Choosing moments to bound the energy of a seven-site cluster with 12 bonds in the Hubbard model

The seven sites have one orbital each, and the 12 bonds are 1–2–3–4–5–6, 1–6, 1–7, 2–4, 2–6, 3–7, 4–6 and 5–7. The Hamiltonian is H = −t Σ hᵢⱼ + U Σ nᵢ↑nᵢ↓, where hᵢⱼ = Σσ (c†ᵢσ cⱼσ + h.c.) hops along a bond. Here t = 1 and U = 3, so energies are in units of t.

E₀ is the lowest energy of this finite lattice model with six electrons. Which of 10 families of constraints raise a lower bound on it most cheaply?

Bounds are rounded outwards (lower ones down, upper ones up), and in the table of candidates, shares between 1.5% and 2% are rounded down. Unless stated otherwise, gaps and percentages come from the printed numbers.

The one-electron levels are −3.508, −0.756, −0.618 (twice), 1.618 (twice) and 2.264, so six free electrons leave an open shell, with two in the two orbitals at −0.618, at a total of −9.76. With the interaction, the best determinant found, which breaks spin symmetry with |n↑ − n↓| up to 0.66, gives E₀ ≤ −6.6089, and a Lanczos vector of spin 0 over 1225 determinants gives E₀ ≤ −7.1456. Their difference, 0.5367, serves as the correlation energy.

A ground state makes the matrix ⟨A†B⟩ positive semidefinite for A, B in any list of operators, and has ⟨A†(Σnᵢ − 6)⟩ = 0, so the least ⟨H⟩ under these conditions is a lower bound. The first list has 1, cᵢσ, nᵢ, nᵢ↑nᵢ↓, cᵢ↑cᵢ↓, the spins Sᵢ and their adjoints. Averaging over spin rotations and the six permutations of the sites that preserve H leaves 46 unknown moments, and the bound is −9.6881. No state has the optimal moments found. They make site 7 empty, single and double with probabilities p₀ = 0.000, p₁ = 1.000 and p₂ = 0.000, for which Cauchy–Schwarz limits √(⟨h₁₇⟩² + ⟨h₃₇⟩² + ⟨h₅₇⟩²) to √(8p₁)(√p₀ + √p₂) = 0.00, yet they have √(0.844² + 0.844² + 0.844²) = 1.46.

At site 1 the equations of motion are
  [c₁↑, H] = −c₂↑ − c₆↑ − c₇↑ + 3n₁↓c₁↑,
  [n₁↓c₁↑, H] = 3n₁↓c₁↑ − (n₁↓c₂↑ − S⁻₁c₂↓ + c†₂↓c₁↑c₁↓) − (n₁↓c₆↑ − S⁻₁c₆↓ + c†₆↓c₁↑c₁↓) − (n₁↓c₇↑ − S⁻₁c₇↓ + c†₇↓c₁↑c₁↓).
They suggest some of these 10 candidates, each taken together with adjoints, spin-rotated images and i ↔ j:
- Hubbard operators: nᵢ↓cᵢ↑ on the 7 sites
- hops: Σσ c†ᵢσ cⱼσ on the 12 bonds
- spin-flip hops: c†ᵢ↑cⱼ↓ on the 12 bonds
- spin-dressed electrons: Sᶻᵢcⱼ↑ + S⁻ᵢcⱼ↓ on the 12 bonds
- charge-dressed electrons: nᵢcⱼ↑ on the 12 bonds
- spin-3/2 operators: S⁺ᵢcⱼ↓ on the 12 bonds
- exchange operators: Sᵢ·Sⱼ on the 12 bonds
- distant hops: c†ᵢσ cₖσ′ on the 9 pairs i, k two bonds apart
- distant pairs: cᵢσ cₖσ′ on the 9 pairs i, k two bonds apart
- three-site operators: the spin-½ parts of c†cc, one factor per site, on the 22 connected triples

Each round tries every candidate left. The table gives the share of the remaining gap that it closes, and in brackets the moments that it adds. Of those that close at least 2% and a third of the round's largest share, the best per added moment is kept. A row ends when its family is kept. We stop after six rounds. Figures for sets whose bounds aren't printed use unrounded values.

candidate | round 1 | round 2 | round 3 | round 4 | round 5 | round 6
Hubbard operators | 60% (16)
hops | 13% (56) | 0% (51) | <0.1% (45) | 1% (4) | 0.1% (3) | <0.1% (3)
spin-flip hops | 0% (44) | 0% (39) | 4% (30) | 0% (0) | 0% (0) | <0.1% (0)
spin-dressed electrons | 0% (75) | 53% (84)
charge-dressed electrons | 16% (74) | 4% (83) | 3% (128) | 27% (82)
spin-3/2 operators | 0% (68) | 0% (62) | 7% (21) | 0% (11) | 0% (11) | 0% (11)
exchange operators | 0% (35) | 0% (35) | 0% (32) | 0% (26) | 0% (26) | 0% (26)
distant hops | 0.1% (61) | 0% (56) | 10% (43) | 1% (8) | 1.6% (7) | 3% (7)
distant pairs | 0.1% (31) | 0% (26) | 9% (26) | 1% (1) | 7% (0)
three-site operators | 0% (685) | 11% (786) | 37% (872)

round | added | moments | largest block | seconds for the kept set | E₀ ≥ | gap/correlation energy
1 | Hubbard operators | 62 | 10 | 0.04 | −8.1642 | 190%
2 | spin-dressed electrons | 146 | 23 | 0.1 | −7.6220 | 89%
3 | three-site operators | 1018 | 89 | 6.4 | −7.4463 | 56%
4 | charge-dressed electrons | 1100 | 102 | 8.8 | −7.3637 | 41%
5 | distant pairs | 1100 | 102 | 7.2 | −7.3487 | 38%
6 | distant hops | 1107 | 102 | 9.6 | −7.3434 | 37%

The spin-dressed electrons work together with the Hubbard operators: they raise the bound by under 0.001 in round 1, but by 0.5422 in round 2. Once the Hubbard operators are in, the gain from charge-dressed electrons falls from 0.415 to 0.040. Leaving one family out of the final set multiplies its gap by 2.4 (Hubbard operators), 2.3 (spin-dressed electrons), 2.1 (three-site operators), 1.48 (charge-dressed electrons), 1.08 (distant pairs) and 1.03 (distant hops).

Here are some uncertified moments of the optima found, beside the symmetry-averaged trial state's. Spin correlations are left out where the energy needn't fix them yet.

moment | round 1 | round 2 | round 6 | trial state
⟨n₁⟩ | 0.888 | 0.887 | 0.889 | 0.893
⟨n₂⟩ | 0.803 | 0.805 | 0.798 | 0.790
⟨n₇⟩ | 0.929 | 0.923 | 0.939 | 0.949
⟨n₁↑n₁↓⟩ | 0.053 | 0.067 | 0.074 | 0.083
⟨n₂↑n₂↓⟩ | 0.064 | 0.071 | 0.075 | 0.085
⟨n₇↑n₇↓⟩ | 0.061 | 0.074 | 0.084 | 0.089
⟨h₁₂⟩ | 0.789 | 0.763 | 0.749 | 0.750
⟨h₁₇⟩ | 0.771 | 0.733 | 0.715 | 0.680
⟨h₂₄⟩ | 0.787 | 0.770 | 0.767 | 0.796
⟨S₁·S₂⟩ | – | −0.188 | −0.130 | −0.131
⟨S₁·S₇⟩ | – | −0.290 | −0.162 | −0.176
⟨S₂·S₄⟩ | – | −0.140 | −0.111 | −0.113

The mean occupations per one-electron orbital, each rounded on its own, are:

level | round 1 | round 2 | round 6 | trial state
−3.508 | 1.974 | 1.941 | 1.938 | 1.932
−0.756 | 1.350 | 1.315 | 1.313 | 1.321
−0.618 | 1.298 | 1.291 | 1.266 | 1.268
1.618 | 0.029 | 0.042 | 0.060 | 0.049
2.264 | 0.022 | 0.077 | 0.097 | 0.112

With the multipliers checked in interval arithmetic, the families kept give −7.3434 ≤ E₀ ≤ −7.1456. For other values of U, here is the bracket with the first list and Hubbard operators, and the share of it that one more family closes.

U | −8 | −2 | 1 | 2 | 4 | 8 | 16
E₀ ≤ | −27.414 | −13.285 | −8.683 | −7.811 | −6.611 | −5.289 | −4.245
E₀ ≥ | −28.382 | −13.855 | −9.117 | −8.609 | −7.779 | −6.695 | −5.678
hops | 0% | 0% | 0% | 0% | 0% | 0% | 0%
spin-flip hops | 0% | 0% | 0% | 0% | 0% | 0% | 0%
spin-dressed electrons | 6% | 9% | 64% | 56% | 51% | 47% | 46%
charge-dressed electrons | 30% | 25% | 7% | 5% | 4% | 5% | 12%
spin-3/2 operators | 0% | 0% | 0% | 0% | 0% | 0% | 0%
exchange operators | 0% | 0% | 0% | 0% | 0% | 0% | 0%
distant hops | 0% | 0% | 0% | 0% | 0% | 0% | 0%
distant pairs | 0% | 0% | 0% | 0% | 0% | 0% | 0%
three-site operators | 13% | 26% | 16% | 12% | 11% | 10% | 10%